The saturation field of the extended Hubbard model on the diamond chain with flux π

Spin-½ electrons move on an infinite one-dimensional lattice with sites A, B and C in each cell. Each cell's bonds, with the far end's cell offset in brackets, are A–B, A–C, B–A(1), with t = 1; C–A(1), with t = −1. Coordination numbers are 4 for A, and 2 for B and C.

  H = Σ_bonds [−t T_ij + V q_i q_j] + Σ_sites (U/2) q_i²,

with T_ij = Σ_σ (c†_iσ c_jσ + h.c.) and q_i = n_i − 1. Here V = 1.5 and U = 8. There is n = 1 electron per site. A field adds −ω times the total Sᶻ. What is the least ω = ω_c at which the state with all spins up is a ground state?

Bounds are rounded outwards (lower ones down, upper ones up), and Lanczos's values of Δ up; a tiny safety margin can shift even round values. Percentages come from the printed bounds.

A lower bound on ω_c. The polarized state cannot hop, and is an eigenstate of H with energy 0 per site. If one flipped spin changes H by Δ, a dilute gas of them wins for ω < −Δ. Apply 2 S⁻_A − S⁻_B − S⁻_C, summed over the cells R with phase exp(ikR) at k = 0. Lanczos's recursion from this state has the diagonal elements 0, 6.5, 8 and squared couplings 12, 4. Two vectors give Δ = 3.25 − √(10.5625 + 12) ≤ −1.5000, and three give −1.5685.
A larger basis has every configuration, up to translation, that H reaches in a few steps from a flip within one site. With 113 of them, the lowest Δ is about −1.569 at k = 0, −1.551 at π/6, −1.499 at π/3, −1.418 at π/2, −1.317 at 2π/3, −1.221 at 5π/6 and −1.176 at π. At k = 0 the proved bounds are:
steps | configurations | ω_c is at least
1 | 11 | 1.4999
2 | 23 | 1.5685
Going on to 113 configurations adds nothing at this precision.
The flip can also fall apart. A hole at k = 0 changes H by at most 2.0000, and a distant down electron at k = 0 by at most 2.0000, which together prove nothing.

An upper bound. Spread the terms of one cell of H − ωSᶻ over equivalent places in a cluster operator h. The whole is then a positive sum of symmetric copies of h, so if all spins up is lowest in each, it is an exact ground state. The table has the least ω for which this was proved, with each type of term's total shared equally and with the shares optimized. The equivalent sites are B ~ C. Symmetries may change signs of c, so within a type a hopping on a bond of opposite t counts with a minus sign. Sites are named by position, so B1 is site B of cell 1.
row | sites | bonds | equal weights | optimized | excess over 1.5685 | seconds
(a) | A0 B0 | 1 | 4.001 | 4.001 | 155% | <0.1
(b) | A0 B0 C0 | 2 | 3.205 | 3.205 | 104% | <0.1
(c) | A0 B0 A1 | 2 | 2.702 | 2.702 | 72% | <0.1
(d) | A0 B0 C0 A1 | 4 | 2.001 | 2.001 | 28% | <0.1
(e) | A0 B0 C0 A1 B1 | 5 | 2.274 | 1.766 | 13% | 0.5
(f) | A0 B0 C0 A1 B1 C1 | 6 | 2.449 | 1.622 | 3.4% | 1
(g) | A0 B0 C0 A1 B1 C1 A2 | 8 | 2.228 | 1.570 | 0.096% | 5

Row (a), with sites numbered from 1 as listed, has bonds 12. At ω = 4.01, take
  h = −4 T_12 + 4 q_1² + 8 q_2² + 6 q_1 q_2 − 4.01 Sᶻ_1 − 8.02 Sᶻ_2.
All spins up has −6.015. With Sᶻ lower by ½, 1, 3/2, … the lowest levels exceed that by about 4.01, 0.01, 10.90, 12.03. So ω_c ≤ 4.01. The table's 4.001 has a separate certificate, not shown, with less rounded coefficients.

Row (b) has bonds 12 13. At ω = 3.21, take
  h = −4(T_12 + T_13)/2 + 4 q_1² + 8(q_2² + q_3²)/2 + 6(q_1 q_2 + q_1 q_3)/2 − 3.21 Sᶻ_1 − 6.42(Sᶻ_2 + Sᶻ_3)/2.
All spins up has −4.815. The levels exceed that by about 2.78, 0.006, 4.10, 3.22, 9.20, 9.63. So ω_c ≤ 3.21. The table's 3.205 has a separate certificate.

Row (e) has bonds 12 13 24 34 45. At ω = 1.77, take
  h = −0.897 T_12 − 0.896 T_13 − 0.96 T_24 + 0.961 T_34 − 0.286 T_45 − 0.07 q_1² + 4.07 q_4² + 4.05 q_2² + 4.048 q_3² − 0.098 q_5² − 0.811 q_1 q_2 − 0.807 q_1 q_3 + 2.762 q_2 q_4 + 2.756 q_3 q_4 + 2.1 q_4 q_5 − 0.803 Sᶻ_1 − 0.967 Sᶻ_4 − 1.647 Sᶻ_2 − 1.647 Sᶻ_3 − 0.246 Sᶻ_5.
All spins up has −2.655. The levels exceed that by about 0.002, 0.002, 0.004, 0.005, 0.13, 0.50, 2.13, 2.82, 4.45, 5.31. So ω_c ≤ 1.77. The table's 1.766 has a separate certificate.

Row (f) has bonds 12 13 24 34 45 46. At ω = 1.63, take
  h = −0.811 T_12 − 0.81 T_13 − 0.929 T_24 + 0.93 T_34 − 0.52(T_45 + T_46)/2 − 0.05 q_1² + 4.05 q_4² + 3.837 q_2² + 3.836 q_3² + 0.327(q_5² + q_6²)/2 − 0.959 q_1 q_2 − 0.958 q_1 q_3 + 2.122 q_2 q_4 + 2.119 q_3 q_4 + 3.676(q_4 q_5 + q_4 q_6)/2 − 0.68 Sᶻ_1 − 0.95 Sᶻ_4 − 1.441 Sᶻ_2 − 1.44 Sᶻ_3 − 0.379(Sᶻ_5 + Sᶻ_6)/2.
All spins up has −2.445. The levels exceed that by about 0.002, 0.004, 0.03, 0.008, 0.12, 0.27, 0.58, 0.67, 2.06, 2.68, 4.16, 4.89. So ω_c ≤ 1.63. The table's 1.622 has a separate certificate.

Row (g) is best, and equal weights reach only 2.001. Result: 1.5685 ≤ ω_c ≤ 1.57. So no larger complex can lie more than 0.0015 per flip below the best of the trial states. The upper bound comes from row (g), by a separate certificate that is not shown.